Relaxation rate of a birth–death process with stimulated and spontaneous emission

A count n = 0, 1, 2, … rises by one at rate b(n) = 0.1n(n − 1) + 4(n + 1) (pairwise autocatalysis + stimulated and spontaneous emission) and falls by one at rate d(n) = n(n − 1) + 3 min(n, 2) (pairwise competition + service). Bound the generator's gap Δ, with no cut-off on n.

Bounds are rounded outwards (lower ones down, upper ones up), and the constant B in Hardy's inequality is rounded up. Percentages come from the printed bounds.

For any observable f, the differences f(n+1) − f(n) decay under a tridiagonal matrix whose row n is −d(n), a(n) = b(n) + d(n+1), −b(n+1). Constants drop out, so its lowest level is Δ. A positive trial vector with successive ratios v(n) gives Chen's Barta-type bound Δ ≥ inf κ(n), κ = a(n) − d(n)/v(n−1) − b(n+1)v(n).
With v = 1, κ = 1.8n − 4 for n ≥ 2, and runs −1, 0.8, −0.4, 1.4, 3.2, 5, …. Its least value is at n = 0, and gives no bound.

From π(n+1)/π(n) = b(n)/d(n+1), the equilibrium π runs 0.110, 0.147, 0.147, 0.150, 0.138, 0.113, 0.081, 0.052, 0.031, 0.016, 0.0080, 0.0037, …, with median 3. Hardy's inequality gives Δ ≥ 1/(4B), where B is the largest product of a tail's probability and the resistance Σ1/(πb) between it and the median. From the unrounded π, the largest on each side are 0.1104 × 3.671 for n ≤ 0 and 0.3076 × 0.7443 for n ≥ 5. So Δ ≥ 1/(4 × 0.406) ≥ 0.615.

To force κ ≥ x, take p(n) = b(n+1)v(n) from the pivots p(n) = a(n) − x − b(n)d(n)/p(n−1):
n | b | d | a | p at x = 2.18, rounded down | at 2.2, up
0 | 4 | 0 | 7 | 4.82 | 4.8
1 | 8 | 3 | 16 | 8.84 | 8.8
2 | 12.2 | 8 | 24.2 | 10.97 | 10.91
3 | 16.6 | 12 | 34.6 | 14.26 | 14.15
4 | 21.2 | 18 | 47.2 | 18.25 | 18.04
5 | 26 | 26 | 62 | 22.77 | 22.33
6 | 31 | 36 | 79 | 27.8 | 26.83
7 | 36.2 | 48 | 98.2 | 33.51 | 31.24
8 | 41.6 | 62 | 119.6 | 40.45 | 34.84
9 | 47.2 | 78 | 143.2 | 50 | 35.33
10 | 53 | 96 | 169 | 65.06 | 22.79
11 | 59 | 116 | 197 | – | −105.5
As p(10) ≥ b(11), continue with v = 1. Then κ(11 + j) − 2.18 ≥ 1.8j + 13.62 ≥ 0, so Δ ≥ 2.18. The pivot −105.5 shows that a finite block has a level at or below 2.2, so Δ ≤ 2.2.

The same two tests, with x optimized:
pivots kept | tail v | Δ ≥ | Δ ≤ | width over the best upper bound | seconds
2 | 1 | none | 4.85 | – | 0.03
5 | 1 | 1.18 | 2.76 | 72% | 0.03
7 | 1 | 1.97 | 2.38 | 19% | 0.03
10 | 1 | 2.179 | 2.215 | 1.6% | 0.03
12 | 1 | 2.1898 | 2.1955 | 0.26% | 0.03
15 | 1 | 2.19126 | 2.19153 | 0.012% | 0.03
17 | 1 | 2.19131 | 2.19134 | 0.0014% | 0.04

So 2.19131 ≤ Δ ≤ 2.19134, a width of 0.0014% of the upper bound. Hardy reaches 28% of that bound. The test function n has ⟨b⟩/Var n ≈ 19.0/5.95, about 1.46 times that bound (uncertified).